The occupation of 10σ in triplet LiAs from energy bounds alone

LiAs has a bond of 2.42 Å, with z pointing from Li to As. Ĥ is the Coulomb Hamiltonian of 6 electrons (30 more are frozen) in 9 orbitals: 8σ² 9σ² 4π² of Hartree–Fock (ROHF) in cc-pVTZ, and the 5 virtual combinations with the largest summed exchange integrals with them. Its rounded integrals define a finite-basis problem, not the continuum one. Energies are in mEh, with totals counted from E(ROHF) = −2241.690 Eh. The spin-averaged Fock levels are 8σ −635 (85% on As), 9σ −260 (89% on As), 4π −102 (94% on As), 10σ 805, 5π 834 and 2δ 888. Percentages are uncertified weights of orbitals on atoms and, below, of vectors in excitations i → a of the ROHF determinant (only the largest are listed).

ψ is the lowest of 852 ³A₂ states (in C₂v), and A is the occupation of 10σ, the number of electrons in that orbital. Operators are projected on these states. Enclose ⟨A⟩ in ψ from the concavity of the lowest energy of Ĥ + λA, using a sharp floor under the second level and these trial states, found anew at each λ in fixed orbitals: Ritz vectors in the Hartree–Fock determinant's Krylov spaces. Bounds are rounded outwards. Widths are taken from the printed bounds; other table entries, intermediate steps and diagnostics use unrounded values.

As exceptions, the worked example's bounds on ⟨A⟩, its δ, each λ* and ratios quoted in the text come from the printed numbers. The Ritz bound U is rounded up, and Temple's L down.

The ROHF value is 0. A's spectrum lies between A₋ = 0 and A₊ = 2. With ψ as a trial state, the lowest ³A₂ level of Ĥ + λA obeys E₀(λ) ≤ E₀(0) + λ⟨A⟩. So ⟨A⟩ is enclosed by a Ritz bound U ≥ E₀(0) and Temple's L = E − σ²/(β − E) ≤ E₀(±λ), where E and σ are a trial state's mean energy and spread. β is the second level (at λ = 0, 65% 9σ → 10σ) rounded down, and is proved by an untimed Cholesky factorization after lifting the lowest state. λ is in mEh.

Krylov 6 (6 functions) has U = −49.81890. At λ = 20, L = −49.607296 − 1.8515²/(662 + 49.607296) ≈ −49.61212, so ⟨A⟩ ≥ (−49.61212 + 49.81890)/20 ≈ 0.01033. At λ = −20, L = −50.038221 − 1.8106²/(635 + 50.038221) ≈ −50.04301, so ⟨A⟩ ≤ (−49.81890 + 50.04301)/20 ≈ 0.01121.
λ | E | σ | β | L | ⟨A⟩
−100 | −51.00262 | 1.94 | 566 | −51.00871 | ≤ 0.01190
−50 | −50.38268 | 1.82 | 611 | −50.38770 | ≤ 0.01138
−20 | −50.03822 | 1.81 | 635 | −50.04301 | ≤ 0.01121
−10 | −49.92757 | 1.82 | 642 | −49.93234 | ≤ 0.01135
−5 | −49.87299 | 1.82 | 646 | −49.87776 | ≤ 0.01178
0 | −49.81891 | 1.82 | 649 | −49.82367 | –
5 | −49.76530 | 1.83 | 653 | −49.77007 | ≥ 0.00976
10 | −49.71217 | 1.84 | 656 | −49.71695 | ≥ 0.01019
20 | −49.60730 | 1.85 | 662 | −49.61212 | ≥ 0.01033
50 | −49.30340 | 1.91 | 676 | −49.30844 | ≥ 0.01020
100 | −48.82977 | 2.05 | 681 | −48.83551 | ≥ 0.00983

Summed over excited states, the uncertified curvature −E₀″(0) is χ = 2×0.0517²/1155 (86% 8σ → 10σ) + 2×0.0325²/1519 (21% 9σ² → 10σ²) + 2×0.0336²/1581 (35% 9σ 4π → 10σ 5π) + 2×0.0649²/1766 (35% 9σ 4π → 10σ 5π) + … ≈ 1.93×10⁻⁵. If the uncertainty δ = U − L(0) = 0.00477 and χ stayed constant, ±λ would give a width of 2δ/λ + χλ, which is least, 0.00086, at λ* = √(0.00954/(1.93×10⁻⁵)) ≈ 22. Of the actual 0.00088, rounding aside, about 45% comes from curvature, 37% from the errors of L and the rest from the error of U.

For each trial space, trying round λ in a range set by λ*, the excitation gap and A's spread, and with the width in units of 0.0108, the distance from ROHF's 0 to the uncertified true 0.0108:
trial | dimension | ms each | δ | λ* | best λ tried | lower | upper | width
ROHF | 1 | <0.1 | 130 | 3700 | 5000, −200 | A₋ | 0.88 | 81
Krylov 2 | 2 | 1 | 8.4 | 930 | 1000, −200 | A₋ | 0.074 | 6.9
Krylov 4 | 4 | 2 | 0.20 | 140 | 200, −100 | 0.0080 | 0.0142 | 0.57
Krylov 6 | 6 | 3 | 0.0048 | 22 | ±20 | 0.01033 | 0.01121 | 0.081
Krylov 8 | 8 | 4 | 0.00025 | 5.1 | ±5 | 0.01066 | 0.01087 | 0.019

From Krylov 6 to Krylov 8, δ shrinks 19-fold and the width 4.2-fold. The largest changes of occupation from ROHF are 8σ −0.022, 9σ −0.020, 10σ +0.011, 5π +0.019 and 2δ +0.016 (uncertified).

Varying Li–As, with new orbitals but λ kept near its best value above, Krylov 8 gives:
Li–As | ROHF value | β − U | δ | λ | lower | upper
2.10 Å | 0 | 720 | 0.00027 | ±5 | 0.00984 | 0.01004
2.42 Å | 0 | 699 | 0.00025 | ±5 | 0.01066 | 0.01087
2.80 Å | 0 | 665 | 0.00053 | ±5 | 0.01156 | 0.01190
3.30 Å | 0 | 617 | 0.0015 | ±10 | 0.01263 | 0.01322
3.90 Å | 0 | 563 | 0.0034 | 20, −10 | 0.0139 | 0.0150

So ⟨A⟩ rises at each step from 2.10 Å to 3.90 Å.